Handy–Bessis bounds for the well 0.25 exp(4x) − 3 exp(2x) + 12 exp(x) + 6 exp(−x) + exp(−2x)

A particle on the whole line has H = p² + V, with V = 0.25 exp(4x) − 3 exp(2x) + 12 exp(x) + 6 exp(−x) + exp(−2x) and ħ = 2m = 1. Bound the lowest level, E₀.

Bounds, including derived ones, are rounded outwards (lower ones down, upper ones up). Widths come from the printed numbers.

In z = eˣ the potential is 0.25z⁴ − 3z² + 12z + 6z⁻¹ + z⁻², and a prime is d/dx = z d/dz. The lowest state has no node, so μₜ = ∫zᵗψ dx are the moments of a positive measure. For a test function h, (H − E)h = R with
  R = −h″ + (0.25z⁴ − 3z² + 12z + 6z⁻¹ + z⁻² − E)h.
At E = E₀, ∫Rψ dx = 0. Taking h = zᵗ for any integer t gives
  0.25μₜ₊₄ − 3μₜ₊₂ + 12μₜ₊₁ − [t² + E]μₜ + 6μₜ₋₁ + μₜ₋₂ = 0
With μ₀ = 1, in terms of E, μ₁, μ₋₁, μ₂, μ₋₂ and μ₃,
  μ₄ = 4E − 48μ₁ − 24μ₋₁ + 12μ₂ − 4μ₋₂
  μ₋₃ = −12 + 3μ₁ + μ₋₁ + Eμ₋₁ − 6μ₋₂ − 0.25μ₃
  μ₅ = −24 + 4μ₁ + 4Eμ₁ − 4μ₋₁ − 48μ₂ + 12μ₃
  μ₋₄ = 75 − 18μ₁ − 18μ₋₁ − 6Eμ₋₁ − 0.25μ₂ + 40μ₋₂ + Eμ₋₂ + 1.5μ₃

Their Hankel matrix must be positive, also when weighted by z. Where that fails, some h has R > 0, which the integral above forbids at E₀. At E = 18,
  h = 300z² − 2000z + 4260 − 1985z⁻¹ + 300z⁻² + z⁻⁴
  h″ = 1200z² − 2000z − 1985z⁻¹ + 1200z⁻² + 16z⁻⁴
  R = 75z⁶ − 500z⁵ + 165z⁴ + 9103.75z³ − 43305z² + 96875z − 113099.75 + 64875z⁻¹ − 14253z⁻² − 173z⁻³ + 266z⁻⁴ + 6z⁻⁵ + z⁻⁶
R is positive for z > 0, with minimum 3.6 at z ≈ 1.09. As h > 0 too, the local energy E + R/h exceeds E, and E₀ > 18 (Barta).
At E = 19.8,
  h = 100z³ − 1140z² + 4880z − 8995 + 6300z⁻¹ − 2100z⁻² + 360z⁻³ − 30z⁻⁴ + z⁻⁵
  h″ = 900z³ − 4560z² + 4880z + 6300z⁻¹ − 8400z⁻² + 3240z⁻³ − 480z⁻⁴ + 25z⁻⁵
  R = 25z⁷ − 285z⁶ + 920z⁵ + 2371.25z⁴ − 29625z³ + 112752z² − 234994z + 288133.5 − 206409.75z⁻¹ + 83195z⁻² − 17031z⁻³ + 1146z⁻⁴ + 135.2z⁻⁵ − 24z⁻⁶ + z⁻⁷
R is positive for z > 0, with minimum 2.0 at z ≈ 1.81. Here h changes sign at z ≈ 0.368 and 3.21. Kept only where h < 0, so that hR < 0, the test function is a trial state of energy below E, so E₀ < 19.8.
The table has the best bounds found as more moments are used, each with an exactly checked h. Diagonalization guides the search for E. The interval's width is relative to the first excitation energy, E₁ − E₀ ≈ 6.47.

moments | matrix size | E₀ | width | seconds
z⁻³ to z³ | 4 | ≥ 15.1 | — | 0.02
z⁻⁴ to z⁴ | 5 | ≥ 16.5 | — | 0.02
z⁻⁵ to z⁵ | 6 | ≥ 16.8 | — | 0.03
z⁻⁶ to z⁶ | 7 | [18.3, 33.0] | 2.3 | 0.05
z⁻⁷ to z⁷ | 8 | [18.3, 19.62] | 0.20 | 0.05
z⁻⁸ to z⁸ | 9 | [19.01, 19.61] | 0.093 | 0.06
z⁻¹⁰ to z¹⁰ | 11 | [19.120, 19.21] | 0.014 | 0.09
z⁻¹² to z¹² | 13 | [19.1419, 19.157] | 0.0023 | 0.1
z⁻¹⁴ to z¹⁴ | 15 | [19.1453, 19.1477] | 3.7×10⁻⁴ | 0.2
z⁻¹⁶ to z¹⁶ | 17 | [19.14590, 19.14640] | 7.7×10⁻⁵ | 0.3

With moments from z⁻⁸ to z⁸: without the matrix weighted by z, only E₀ ≥ 15.4 is found.

E₀ is concave in the coefficient of z in V, with slope ⟨z⟩. The same method gives E₀ ≥ 18.68497 at 11.6 and E₀ ≥ 19.5971 at 12.4. The chords to E₀ ≤ 19.14640 at 12 put ⟨z⟩ in [1.126, 1.154], and diagonalization gives 1.140.

Let E* be the lowest level for V = 0.25 exp(4x) − 3 exp(2x) + 12 exp(x) + 3 exp(−x) + exp(−2x). With test functions h,
  R = −h″ + (0.25z⁴ − 3z² + 12z + 3z⁻¹ + z⁻² − E)h
  0.25μₜ₊₄ − 3μₜ₊₂ + 12μₜ₊₁ − [t² + E]μₜ + 3μₜ₋₁ + μₜ₋₂ = 0
  μ₄ = 4E − 48μ₁ − 12μ₋₁ + 12μ₂ − 4μ₋₂
  μ₋₃ = −12 + 3μ₁ + μ₋₁ + Eμ₋₁ − 3μ₋₂ − 0.25μ₃
  μ₅ = −12 + 4μ₁ + 4Eμ₁ − 4μ₋₁ − 48μ₂ + 12μ₃
At E = 14.5,
  h = 1000z² − 7000z + 15200 − 5800z⁻¹ + 700z⁻² + z⁻⁴
  h″ = 4000z² − 7000z − 5800z⁻¹ + 2800z⁻² + 16z⁻⁴
  R = 250z⁶ − 1750z⁵ + 800z⁴ + 31550z³ − 147925z² + 311300z − 312099.75 + 136900z⁻¹ − 15153z⁻² − 3688z⁻³ + 669.5z⁻⁴ + 3z⁻⁵ + z⁻⁶
R is positive for z > 0, with minimum 100 at z ≈ 0.831. Also h > 0, so E* > 14.5.
Moments from z⁻¹⁶ to z¹⁶ put E* in [15.79510, 15.7961], and E* − E₀ in [−3.3513, −3.3498].